A trapped atom with Weyl spin–orbit coupling

A spin-½ particle in three continuum dimensions has H = ½p² + ½r² + 0.75σ·p − 0.2σ·L, with Pauli matrices σ and ħ = m = 1. Enclose E, the lowest level of total angular momentum J = 1/2.

Bounds, including intermediate ones, are rounded outwards (lower ones down, upper ones up). Relative gaps and percentages come from the printed numbers.

The oscillator states (n, ℓ) in this sector have ℓ = 0 or 1, and energy 2n + ℓ + 3/2. On them σ·L = 0 and −2. The term in σ·p joins (n, 0) to (n, 1), with the squared element 0.5625(n + 3/2), and (n, 1) to (n + 1, 0), with 0.5625(n + 1). The sector is a chain with energies aᵢ and bonds bᵢ from i to i + 1:
i | n, ℓ | aᵢ | bᵢ²
0 | 0, 0 | 1.5 | 0.84375
1 | 0, 1 | 2.9 | 0.5625
2 | 1, 0 | 3.5 | 45/32
3 | 1, 1 | 4.9 | 1.125
4 | 2, 0 | 5.5 | 63/32
5 | 2, 1 | 6.9 | 1.6875
6 | 3, 0 | 7.5 | 81/32
7 | 3, 1 | 8.9 | 2.25

Cutting the chain gives upper bounds. For lower bounds, Cauchy–Schwarz trades each bond b of the tail for shifts −w and −b²/w of its two sites. If the tail then stays above ε, there are at most as many levels below ε as negative pivots dᵢ = aᵢ − ε − bᵢ²/dᵢ₊₁.

Keep 3 sites, with w alternating between 0.39 and 0.29 from b₂ on. Site 3 becomes 4.9 − 0.29 − (45/32)/0.39 ≥ 1.0042, and site 4 becomes 5.5 − 0.39 − 1.125/0.29 ≥ 1.2306. Every two sites these rise by 0.56 and 0.060. At ε = 0.9877:
  d₂ = 2.5123 − 0.39 ≈ 2.1223
  d₁ = 1.9123 − 0.5625/2.1223 ≈ 1.647257
  d₀ = 0.5123 − 0.84375/1.647257 ≈ 0.000085
With no negative pivots, E ≥ 0.9877. The plain cut at ε = 0.9972 has
  d₂ = 2.5028
  d₁ = 1.9028 − 0.5625/2.5028 ≈ 1.678052
  d₀ = 0.5028 − 0.84375/1.678052 ≈ −0.000015
With one negative pivot, E ≤ 0.9972.

Keep 6 sites, with w alternating between 0.29 and 0.34 from b₅ on. Site 6 becomes 7.5 − 0.34 − 1.6875/0.29 ≥ 1.3410344, and site 7 becomes 8.9 − 0.29 − (81/32)/0.34 ≥ 1.1651470. Every two sites these rise by 0.060 and 0.35. At ε = 0.9878738:
  d₅ = 5.9121262 − 0.29 ≈ 5.622126
  d₄ = 4.5121262 − (63/32)/5.622126 ≈ 4.1619473
  d₃ = 3.9121262 − 1.125/4.1619473 ≈ 3.64182004
  d₂ = 2.5121262 − (45/32)/3.64182004 ≈ 2.12598686
  d₁ = 1.9121262 − 0.5625/2.12598686 ≈ 1.64754319
  d₀ = 0.5121262 − 0.84375/1.64754319 ≈ 0.000000020
With no negative pivots, E ≥ 0.9878738. The plain cut at ε = 0.9878772 has
  d₅ = 5.9121228
  d₄ = 4.5121228 − (63/32)/5.912123 ≈ 4.1791206
  d₃ = 3.9121228 − 1.125/4.1791206 ≈ 3.64292741
  d₂ = 2.5121228 − (45/32)/3.64292741 ≈ 2.126100834
  d₁ = 1.9121228 − 0.5625/2.126100834 ≈ 1.647553975
  d₀ = 0.5121228 − 0.84375/1.647553975 ≈ −0.000000027
With one negative pivot, E ≤ 0.9878772.

In exact arithmetic, with gaps relative to the oscillator energy 1:
sites | first w | lower | upper | relative gap | seconds
1 | 0.52 | 0.97 | 1.51 | 0.54 | 0.03
2 | 0.29 | 0.981 | 1.046 | 0.065 | 0.04
3 | 0.39 | 0.9877 | 0.9972 | 0.0095 | 0.04
4 | 0.29 | 0.98781 | 0.98863 | 8.2e-4 | 0.04
5 | 0.37 | 0.987869 | 0.987937 | 6.8e-5 | 0.04
6 | 0.29 | 0.9878738 | 0.9878772 | 3.4e-6 | 0.04
8 | 0.29 | 0.9878740220 | 0.9878740286 | 6.6e-9 | 0.03

The eigenstate's weights on sites 0 to 5 are about 0.7386, 0.2296, 0.0285, 0.0030, 2.0e-4 and 1.2e-5 (uncertified). Second-order perturbation theory from site 0 gives 1.5 − 0.84375/1.4 ≈ 0.8973, which is below the best lower bound by 9.1% of 1.

The lowest level at four values of J:
J | without σ·p | lower | upper
1/2 | 1.5 | 0.98787 | 0.98788
3/2 | 2.3 | 1.65633 | 1.65634
5/2 | 3.1 | 2.36498 | 2.36499
7/2 | 3.9 | 3.09605 | 3.09606
Of these, J = 1/2 is the lowest.